Pairing of 8 active spin-½ atoms in shells of a 2:1 prolate trap: quasi-spin bounds

The model keeps seven levels at ε = 0, 1, 2, 3, 4, 5, 6 (in model units), with room for Ω = 1, 1, 3, 3, 6, 6, 10 time-reversed pairs. All 8 spin-½ atoms are paired (seniority 0). With p_j pairs in level j, and S₊ = Σ S_j₊ creating a pair in any state,
H = 2 p₂ + 4 p₃ + 6 p₄ + 8 p₅ + 10 p₆ + 12 p₇ − G S₊S₋, G = 0.1.
Bound the lowest energy E in this sector.

Bounds are rounded outwards (lower ones down, upper ones up), and the terms that go into them to the safe side. Gaps come from the printed numbers, unless stated otherwise.

The levels are quasi-spins 1/2, 1/2, 3/2, 3/2, 3, 3, 5, with S_j₊S_j₋ = p_j(Ω_j − p_j + 1). The Fermi sea p = (1, 1, 2, 0, 0, 0, 0) gives E ≤ 10 − 0.1·(1·1 + 1·1 + 2·2) = 9.4. The total quasi-spin is ≤ 15, so its Casimir gives S₊S₋ ≤ 4·27 = 108 and E ≥ 10 − 0.1·108 = −0.8. The state φ that attains 108 fills each level to 2/15, and has energy (2/15)·260 − 10.8 ≤ 23.867.

Schur complement. The state φ draws 4 of 30 places without replacement, so its energy variance is (4·26/29)·[2584/30 − (260/30)²] ≤ 39.528. Orthogonal to φ the quasi-spin is ≤ 14, so S₊S₋ ≤ 3·26 and H ≥ 10 − 0.1·78 = 2.2. With φ's energy rounded down, the lower root of (23.8666 − E)(2.2 − E) = 39.528 gives E ≥ 0.507.

Two-level pieces. Write H as a sum of six pieces, each with one step of the spectrum and a share of G, so that E is at least the sum of their minima. With q pairs above level k, a piece is tridiagonal in q, for two quasi-spins that Perron–Frobenius makes maximal.
k | piece | quasi-spins | q | lowest ≥
1 | 2 q − 0.001 S₊S₋ | 1/2, 29/2 | 3 to 4 | 5.9179
2 | 2 q − 0.001 S₊S₋ | 1, 14 | 2 to 4 | 3.9439
3 | 2 q − 0.048 S₊S₋ | 5/2, 25/2 | 0 to 4 | −0.9612
4 | 2 q − 0.039 S₊S₋ | 4, 11 | 0 to 4 | −1.2873
5 | 2 q − 0.01 S₊S₋ | 7, 8 | 0 to 4 | −0.4765
6 | 2 q − 0.001 S₊S₋ | 10, 5 | 0 to 4 | −0.0684
Piece 1 has diagonal (5.918, 7.896) and off-diagonal −0.001·(√104). Shifted by −5.9179, its pivots are 0.000100, 0.94 > 0.
Piece 2 has diagonal (3.944, 5.92, 7.9) and off-diagonal −0.001·(√156, √200). Shifted by −3.9439, its pivots are 0.000100, 0.416, 4.0 > 0.
Piece 3 has diagonal (−0.384, 0.368, 1.312, 2.448, 3.776) and off-diagonal −0.048·(√200, √432, √552, √440). Shifted by 0.9612, its pivots are 0.577, 0.531, 0.398, 0.216, 0.042 > 0.
Summing all six, E ≥ 7.068.

Barta. No off-diagonal element of H is positive, so E is at least the least local energy Hψ/ψ of any ψ > 0. With the amplitude Π x_j^p_j on each placement of the 4 pairs, Hψ/ψ = Σ 2ε_j p_j − G[4 + (Σ p_j/x_j)(Σ (Ω_j − p_j) x_j)]. For x = 1, 0.959, 0.524, 0.132, 0.0857, 0.0649, 0.0523, the five lowest of the 153 fillings p and the highest are
(0, 0, 0, 0, 0, 4, 0): 40 − 0.1·(4 + 61.63329·5.094) ≥ 8.204
(1, 0, 0, 3, 0, 0, 0): 18 − 0.1·(4 + 23.7273·3.9576) ≥ 8.209
(0, 0, 0, 0, 4, 0, 0): 32 − 0.1·(4 + 46.6745·5.0108) ≥ 8.212
(1, 1, 0, 2, 0, 0, 0): 14 − 0.1·(4 + 17.1943·3.1306) ≥ 8.217
(1, 1, 2, 0, 0, 0, 0): 10 − 0.1·(4 + 5.8596·2.3466) ≥ 8.224
(0, 0, 3, 0, 0, 0, 1): 24 − 0.1·(4 + 24.8457·3.7293) ≥ 14.334
So E ≥ 8.204.

Pair vibrations (RPA). Close the lowest two levels, with two pairs and energy 2. Let b = S_j₋/√Ω_j above and S_j₊/√Ω_j below. Then b†b is at most the number of excitations and [b, b†] ≤ 1, so Bogoliubov's sum of squares for true bosons, if stable, still bounds H from below. The modes solve
1/z + 1/(z − 2) + 3/(4 − z) + 3/(6 − z) + 6/(8 − z) + 6/(10 − z) + 10/(12 − z) = 1/0.1.
At z = 3.3312 the left side is at most 0.30020 + 0.75121 + 4.48565 + 1.12411 + 1.28513 + 0.89972 + 1.15357 < 1/0.1, so this chemical potential is stable, and the roots below that are ≤ 0.1422 and 2.2373. Their shifts from the closed levels give the zero-point energy, and the two extra pairs count at the chemical potential, so E ≥ 2 + 2·3.3312 − (0.1422 − 0) − (2.2373 − 2) ≥ 8.282.

The projected BCS state (S₁₊ + 0.57 S₂₊ + 0.17 S₃₊ + 0.034 S₄₊ + 0.018 S₅₊ + 0.013 S₆₊ + 0.0095 S₇₊)⁴|0⟩/4! has a squared norm of about 0.00109, the t⁴ coefficient of (1 + t) (1 + 0.3249 t) (1 + 0.0289 t)³ (1 + 0.001156 t)³ (1 + 0.000324 t)⁶ (1 + 0.000169 t)⁶ (1 + 0.00009025 t)¹⁰. It has ⟨p⟩ ≈ 0.986, 0.959, 1.82, 0.109, 0.0619, 0.0324, 0.0288 and, from unrounded values, Σ 2ε_j⟨p_j⟩ ≤ 11.02766 and ⟨S₊S₋⟩ ≥ 21.62634, so E ≤ 11.02766 − 0.1·21.62634 ≤ 8.8651. Barta's least and greatest local energies Hψ/ψ for a converged ψ > 0 (153 components, 30 ms) give 8.8289 ≤ E ≤ 8.8290, with ⟨p⟩ ≈ 0.986, 0.962, 1.82, 0.108, 0.0651, 0.0310, 0.0301. That upper bound is a gain of 0.571 on the sea, of which this projected state misses 6.3%.

The column G = 0.1 gives the gap from each lower bound above to 8.8290, as a share of that gain. The other two use their own gains, and retuned, unrounded bounds.
method | G = 0.025 | G = 0.1 | G = 0.4 | time
Casimir | 12007% | 1686% | 103% | <1 ms
Schur | 15815% | 1457% | 56% | <1 ms
two-level pieces | 579% | 308% | 16% | 0.4 s
Barta | 267% | 109% | 3.2% | 0.2 s
bosons | 278% | 96% | 29% | 0.2 s